A bulk donor with Weyl spin–orbit coupling, in a Zeeman field

In effective atomic units, H = ½p² + 0.6σ·p − ½σ_z − 1/r, with Pauli matrices σ. Enclose E, the lowest level with J_z = L_z + σ_z/2 = 3/2, in the 3D continuum.

Bounds are rounded outwards (lower ones down, upper ones up). Gaps and percentages come from the printed numbers.

Without the attraction, H₀ has the lowest band ½p² − √((0.6p_x)² + (0.6p_y)² + (0.6p_z − 0.5)²). At its minimum the spin lies along the field, and the energy is E₀ = −0.6²/2 − 0.5 = −0.68.

Absorbing the coupling into a matrix gauge field costs at most (0.36 + 0.36 + 0.36)/2, so the diamagnetic inequality gives E ≥ −0.5 − 0.54 − 0.5 = −1.54. Giving 0.225p² to the attraction puts its lowest level in this sector, n = 2, at −0.125/0.45. Then the band of H₀ − 0.225p² starts at −0.6²/1.1 − 0.5 = −91/110. Together, E ≥ −1.1051. From above, the trial function r e^(−λr) with nℓ, m, spin = 2p, 1, ↑ has ⟨H⟩ = 0.5λ² − 0.5λ − 0.5, and λ = 0.5 gives E ≤ −0.625.

To prove E ≥ ε, show that H − ε has no negative eigenvalue. For a share t of the kinetic energy, write H − ε = [t(p² + λ²)/2 − 1/r] + W. The bracket is diagonal in the Sturmians, which are Coulomb functions with the common exponent λ and ⟨1/r⟩ = 1, here times i^ℓ. Its entries are tλn − 1, with n = radial nodes + ℓ + 1, so only the first few are negative. If W ≥ 0, then W ≥ WP(PWP)⁻¹PW for any projector P (Aronszajn), and with P on a few Sturmians that leaves a finite matrix. For one function φ, with w = ⟨s, Wφ⟩ on each Sturmian s, the determinant changes sign, so that one negative eigenvalue is lifted, if ⟨φ, Wφ⟩ + Σw²/(tλn − 1) < 0. Sturmians left out of a table have w = 0.

Take t = 0.42, λ = 1 and ε = −1.03. Then the band of H₀ − 0.21p² starts at −0.6²/1.16 − 0.5 = −47/58. That is at least ε + tλ²/2 = −0.82, so W ≥ 0. For the single Sturmian φ with nℓ, m, spin = 2p, 1, ↑,
  Wφ = [1.16/r + 0.53 + 0.6σ·p − ½σ_z]φ.
The table has each operator's element between s and φ at λ = 1. By scaling, w is their sum with the weights 0.53, 0.6 and −0.5, plus 1.16 for s = φ.
s (nℓ, m, spin) | overlap | σ·p | σ_z | w | tλn − 1 | w²/(tλn − 1)
2p, 1, ↑ | 2 | 0 | 2 | 1.220 | −0.16 | −9.303
3p, 1, ↑ | −1 | 0 | −1 | −0.03000 | 0.26 | 0.0035
3d, 2, ↓ | 0 | −2 | 0 | −1.200 | 0.26 | 5.538
3d, 1, ↑ | 0 | 1 | 0 | 0.6000 | 0.26 | 1.385
The last column and ⟨φ, Wφ⟩ = 1.220 add up to −1.2 < 0. That lifts the bracket's only negative entry, so E ≥ −1.03.

Now P takes all Sturmians with n ≤ N. The upper bound is Rayleigh–Ritz's in the same shells, with its own λ, and both are checked in interval arithmetic.
N | functions | λ | t | lower | upper | gap/binding | seconds, given λ
2 | 1 | 1 | 0.42 | −1.03 | −0.62 | 2.3 | 0.009
3 | 4 | 1.1 | 0.29 | −0.934 | −0.805 | 0.72 | 0.009
4 | 9 | 1.1 | 0.244 | −0.887 | −0.845 | 0.23 | 0.01
6 | 25 | 0.8 | 0.31 | −0.8614 | −0.85896 | 0.014 | 0.01
8 | 49 | 1 | 0.24 | −0.859881 | −0.859782 | 5.5e-4 | 0.01
11 | 100 | 0.8 | 0.309 | −0.85982336 | −0.85982268 | 3.8e-6 | 0.03
15 | 196 | 0.8 | 0.3 | −0.85982301833 | −0.85982301740 | 5.2e-9 | 0.04
The binding energy obeys 0.17982301740 ≤ E₀ − E ≤ 0.17982301833, and relative gaps use its lower end. The earlier lower bounds fall short of the best upper one by 378% (diamagnetic inequality), 136% (shared kinetic energy) and 95% (one-function projection).

Perturbation theory from −1/8 adds −0.5 at first order, and −0.9 (ℓ = 2) at second order. Its total, −1.525, is below the best lower bound by 370% of the binding energy.

Keeping only the lowest angular momenta, at N = 8 and the same λ, with t searched afresh:
max ℓ | its weight in ψ at N = 15 (uncertified) | lower | upper
1 | 0.4346 | −1.03 | −0.62
2 | 0.3868 | −0.925 | −0.814
3 | 0.1379 | −0.882 | −0.8501
4 | 0.0331 | −0.8641 | −0.8578
5 | 0.0063 | −0.86050 | −0.85945

The best Ritz function's moments (uncertified), with the first trial's in brackets, are ⟨1/r⟩ ≈ 0.343 (0.250), ⟨r⟩ ≈ 3.58 (5.00), ⟨σ·p⟩ ≈ −0.762 (0) and ⟨σ_z⟩ ≈ 0.919 (1.00).

Varying a factor on the coupling:
factor | E₀ | binding at least | at most
0.3 | −0.5162 | 0.13059 | 0.13061
0.7 | −0.5882 | 0.15365 | 0.15366
1 | −0.68 | 0.17982 | 0.17983
1.4 | −0.8528 | 0.22251 | 0.22253

The sector's lowest level of H + gσ_z is concave in g, and its slope is the mean ⟨σ_z⟩. So the chords between lower bounds at ±g and E ≤ −0.85982301740 enclose that mean.
g | lower at g | lower at −g | mean ≥ | ≤
0.1 | −0.76923122280 | −0.95276484220 | 0.905 | 0.930
0.01 | −0.85064171246 | −0.86902738745 | 0.9181 | 0.9205
0.002 | −0.85798488124 | −0.86166207778 | 0.91906 | 0.91954